The monomer–dimer gas on the martini lattice

The infinite martini lattice has sites A, B, C and D in each cell (r₁,r₂). The bonds are A–B, A–C, A–D(0,−1), B–C, B–D(−1,0), C–D and their translates, where a bare letter means cell 0. Dimers cover bonds, no two sharing a site, with activity z = 1. Bound the pressure p = lim (ln Z)/N per site.

Bounds are rounded outwards (lower ones down, upper ones up). Gaps and percentages come from the printed numbers.

By Heilmann–Lieb the matching polynomial's roots are real, with squares x ≤ 4(3 − 1) = 8. So p is the mean of g(x) = ½ ln(1 + x), whose derivatives alternate in sign. By Godsil, ⟨xᵏ⟩ counts closed walks of length 2k on the tree of self-avoiding paths.

From A, B or C, the paths of 1, 2, … steps number 3, 6, 10, 20, 36, and the closed walks of 2, 4, … steps 3, 3² + 3×2 = 15, 3³ + 2×3×6 + 3×2² + 10 = 85, then 513 and 3221.
From D, the paths of 1, 2, … steps number 3, 6, 12, 18, 36, and the closed walks of 2, 4, … steps 3, 3² + 3×2 = 15, 3³ + 2×3×6 + 3×2² + 12 = 87, then 537 and 3429.
With one ring of 3 bonds per cell, the mean first departs from that on the tree of all non-reversing paths at k = 3: 87 − 6×1/4 = 171/2.

For k = 0, 1, …, the moments mₖ = ⟨xᵏ⟩ begin 1, 3, 15, 171/2, 519, 3273, 42369/2, 139737. The means of (8 − x)xᵏ begin 5, 9, 69/2, 165, 879, 9999/2.

A Gauss, Radau or Lobatto rule replaces the spectrum by a few weighted nodes with the same moments up to order K, fixing none, one or both ends of x's range as nodes. The others are the roots of a polynomial that is orthogonal under the weight which vanishes at those ends. The rule integrates a Hermite interpolant of g, whose remainder has one sign, so rules with a node at 0 give lower bounds and the others upper bounds.
K = 1: Lobatto gives (5/8) g(0) + (3/8) g(8), so p ≥ 0.411.
   Gauss gives g(3), so p ≤ 0.694.
K = 2: Radau gives (2/5) g(0) + (3/5) g(5), so p ≥ 0.537.
   Radau gives (25/31) g(9/5) + (6/31) g(8) ≈ 0.415 + 0.213, so p ≤ 0.628.
K = 3: Lobatto gives (61/184) g(0) + (324/575) g(23/6) + (21/200) g(8) ≈ 0 + 0.444 + 0.115, so p ≥ 0.559.
   Gauss, from the roots of 4x² − 27x + 21, gives 0.5757 g((27 − √393)/8) + 0.42434 g((27 + √393)/8) ≈ 0.1843 + 0.4084, so p ≤ 0.593.
K = 4: Radau, from the roots of 14x² − 122x + 211, gives (55/211) g(0) + 0.4256 g((61 − √767)/14) + 0.3137 g((61 + √767)/14) ≈ 0 + 0.2591 + 0.3126, so p ≥ 0.571.
   Radau, from the roots of 122x² − 686x + 393, gives 0.49894 g(0.6474) + 0.44024 g(4.976) + (165/2713) g(8) ≈ 0.1245 + 0.3935 + 0.0668, so p ≤ 0.585.
K = 5: Lobatto, from the roots of 131x² − 986x + 1378, gives 0.2300 g(0) + 0.380374 g(1.85449) + 0.35331 g(5.6722) + 0.03632 g(8) ≈ 0 + 0.19949 + 0.33528 + 0.03990, so p ≥ 0.5746.
   Gauss, from the roots of 10x³ − 106x² + 278x − 99, gives 0.4111 g(0.4210) + 0.3496 g(3.544) + 0.23934 g(6.6350) ≈ 0.0722 + 0.2646 + 0.2433, so p ≤ 0.5801.
K = 6: Radau, from the roots of 121x³ − 1508x² + 5328x − 4595, gives 0.1927 g(0) + 0.31927 g(1.276) + 0.29945 g(4.357) + 0.18856 g(6.830) ≈ 0 + 0.1313 + 0.2513 + 0.1940, so p ≥ 0.5766.
   Radau, from the roots of 5071x³ − 47860x² + 107840x − 31221, gives 0.373338 g(0.338557) + 0.319088 g(2.96399) + 0.285728 g(6.13544) + 0.021846 g(8) ≈ 0.054431 + 0.219732 + 0.280738 + 0.024000, so p ≤ 0.5790.

Gaps are relative to the last row's midpoint, p ≈ 0.578, and some odd K are skipped.
K | p ≥ | p ≤ | gap/p
6 | 0.5766 | 0.5790 | 0.42%
7 | 0.57709 | 0.57806 | 0.17%
8 | 0.57740 | 0.57784 | 0.076%
10 | 0.577556 | 0.577639 | 0.014%
12 | 0.577585 | 0.577603 | 0.0031%
14 | 0.5775910 | 0.5775945 | 0.00061%
16 | 0.57759232 | 0.57759304 | 0.00012%
These rules and 16 exact moments took 0.1 s. The Mayer series begins 3/2 − 15/4 + 57/4 − 519/8 ≈ −52.88, with growing terms. Over a range of z, K = 8 gives:
z | p ≥ | p ≤
1/4 | 0.248438 | 0.248440
1/2 | 0.392054 | 0.392089
1 | 0.57740 | 0.57784
2 | 0.7989 | 0.8017
4 | 1.048 | 1.059
10 | 1.404 | 1.442

The covered share of the sites is ρ = ⟨zx/(1 + zx)⟩. Its derivatives in x alternate too, and the rules without the top node are Padé approximants. These are the first few.
ρ ≤ 3z/(1 + 3z) = 0.7500
ρ ≥ 3z/(1 + 5z) = 0.5000
ρ ≤ (12z + 21z²)/(4 + 27z + 21z²) ≤ 0.6347
ρ ≥ (42z + 156z²)/(14 + 122z + 211z²) ≥ 0.5706
ρ ≤ (30z + 168z² + 99z³)/(10 + 106z + 278z² + 99z³) ≤ 0.6025
K = 16 gives 0.5918155 ≤ ρ ≤ 0.5918241. The Bethe approximation, which ignores rings, gives p ≈ 0.5816, and that lies 0.69% of p above the upper bound. As z → ∞, the upper rule for ½⟨ln x⟩ puts the entropy of close-packed dimers at most 0.1621 per site, where the Brègman–Kahn–Lovász bound ln(3!)/6 is 0.2987.